The dipole moment μ_z of propylene oxide from density matrices under an energy cap

Propylene oxide, C₃H₆O, has the SMILES CC1CO1, whose order numbers its heavy atoms. The conformer taken has these (x, y, z) in Å: C1 (0.20, −0.27, 1.21), C2 (−0.50, −0.17, −0.12), C3 (0.11, 0.52, −1.27), O4 (0.08, −0.91, −1.21), H on C1 (−0.12, 0.54, 1.88), H on C1 (−0.05, −1.22, 1.70), H on C1 (1.28, −0.22, 1.09), H on C2 (−1.59, −0.22, −0.09), H on C3 (−0.52, 0.98, −2.03), H on C3 (1.10, 0.98, −1.16). Ĥ is the Coulomb Hamiltonian of 8 electrons (24 more are frozen) in 8 orbitals: 13a² 14a² 15a² 16a² of Hartree–Fock (RHF) in cc-pVDZ, and the span of their 4 most occupied MP2 natural virtuals. Its rounded integrals define a finite-basis problem, not the continuum one. Energies are in mEh, with totals counted from E(RHF) = −191.921 Eh. The Fock levels are 13a −522 (31% on H), 14a −514 (32% on H), 15a −441 (71% on O4), 16a −427 (30% on C3), 17a 433, 18a 708 (48% on O4), 19a 845 and 20a 956. Percentages are uncertified weights of orbitals on atoms (all H together) and, below, of vectors in excitations i → a of the RHF determinant (only the largest are listed).

ψ is the lowest of 1764 ¹A states (in C₁), and A is the dipole moment μ_z, Σqz over all charges q, about the centre of nuclear charge (in D). Operators are projected on these states. Enclose ⟨A⟩ in ψ by semidefinite programs over the 1108 elements of the one- and two-electron density matrices, given the electron number N, the spin S and an upper bound U on the energy. Bounds are rounded outwards. Widths are taken from the printed bounds; other table entries, intermediate steps and diagnostics use unrounded values.

The one-electron matrix of A has the rounded eigenvalues −2.03, −1.86, −0.67, 2.42, 3.39, 3.61, 4.45, 4.69, and the frozen electrons add −5.53. Filling the unrounded ones from either end with 4 pairs gives A₋ = −9.8 ≤ A ≤ A₊ = 26.8. Shell by shell, RHF gives −5.535 (frozen electrons) + 2×0.057 (13a) − 2×1.144 (14a) + 2×3.046 (15a) + 2×1.399 (16a) ≈ 1.18. Every state has ⟨O†O⟩ ≥ 0 for O ~ aa (D), a†a† (Q) and a†a (G), and ⟨O†O + OO†⟩ ≥ 0 for aaa (T1). For O ~ a†a that keep its spin and spatial symmetry, the eigenstate ψ also obeys 28 Brillouin equations ⟨[Ĥ, O]⟩ = 0 (B) and, being the lowest, stability, ⟨[O†, [Ĥ, O]]⟩ ≥ 0 (St). So ⟨A⟩ lies between the extremes of A over all density matrices that pass these tests and have ⟨Ĥ⟩ ≤ U; no gap is needed. With U = −46.35, from full CI, verified dual solutions give these intervals, whose widths are in units of 0.114, the distance from RHF's 1.184 to the uncertified true 1.298:
conditions | largest block | seconds | energy ≥ | ⟨A⟩ | width
D and occupations ≤ 2 | 36 | 1.9 | −1643 | [−7.1, 18.4] | 220
DQ | 36 | 2.1 | −240 | [−1.8, 6.0] | 68
DQG | 64 | 4.9 | −49.0 | [0.84, 1.77] | 8.2
DQG + B | 64 | 5.4 | −49.0 | [1.22, 1.40] | 1.6
DQG + T1 | 168 | 14 | −47.4 | [1.00, 1.60] | 5.3
DQG + T1 + B | 168 | 13 | −47.4 | [1.254, 1.351] | 0.85

B removes 81% of the DQG width. It cannot raise the energy bound, since the relaxed set is closed under orbital rotations. T1 takes the distance from that bound to U from 2.65 to 1.05, for which a square-root law predicts a width of 0.93×√(1.05/2.65) ≈ 0.59; it is 0.6. Keeping occupations between 0 and 2, DQG + B gives [1.18, 1.45] without D, [1.21, 1.42] without Q and [0.3, 4.4] without G.

On states of this N and S, with the squares O†O sorted by O's spin, the DQG certificates read, with rounded multipliers, A − 0.84 ⪰ 0.0873(U − Ĥ) + squares, whose mean in ψ includes 58% from singlet G, 16% from triplet G and 12% from triplet D; and 1.77 − A ⪰ 0.0898(U − Ĥ) + squares, whose mean in ψ includes 58% from singlet G, 16% from triplet G and 10% from triplet D. DQG's extreme one-electron density matrices (uncertified) differ most in:
element | of A | at the minimum | in ψ | at the maximum
16a–17a | 2.16 | −0.066 | 0.0003 | 0.065
13a–20a | 0.95 | −0.019 | 3×10⁻⁵ | 0.019
14a–17a | 0.67 | −0.009 | 0.007 | 0.023
14a–18a | 0.73 | −0.011 | 0.003 | 0.018
The minimum has |⟨[Ĥ, O]⟩| = 95 for the rotation of 16a into 17a, and a violated doublet T1 condition, led by a(16a) a(16a) a(18a). The maximum has |⟨[Ĥ, O]⟩| = 95 for the rotation of 16a into 17a, and a violated doublet T1 condition, led by a(16a) a(16a) a(18a).

Looser caps give these intervals, beside the extremes over genuine states under the same cap:
cap U | all ¹A states (uncertified) | DQG | DQG + B | DQG + B + St
none | – | [A₋, 26.8] | [−5.3, 24.3] | [−2.3, 12.7]
0 (RHF) | [−0.6, 3.3] | [−0.7, 3.4] | [0.98, 1.82] | [0.98, 1.82]
−45.1 (CISD) | [0.98, 1.62] | [0.7, 1.9] | [1.21, 1.42] | [1.21, 1.42]
−46.35 (full CI) | [1.269, 1.326] | [0.84, 1.77] | [1.22, 1.40] | [1.22, 1.40]

Under the RHF and CISD caps, DQG + B gives a narrower interval than perfect knowledge of which density matrices belong to states would. With no cap, B and St leave 41% of DQG's interval, and B alone 81%. The RHF value, 1.1839, is first excluded by DQG + B, and DQG + T1 + B proves that correlation in this space raises ⟨A⟩ by 0.070 to 0.168 D. ⟨A⟩ is positive, as DQG is the first to prove.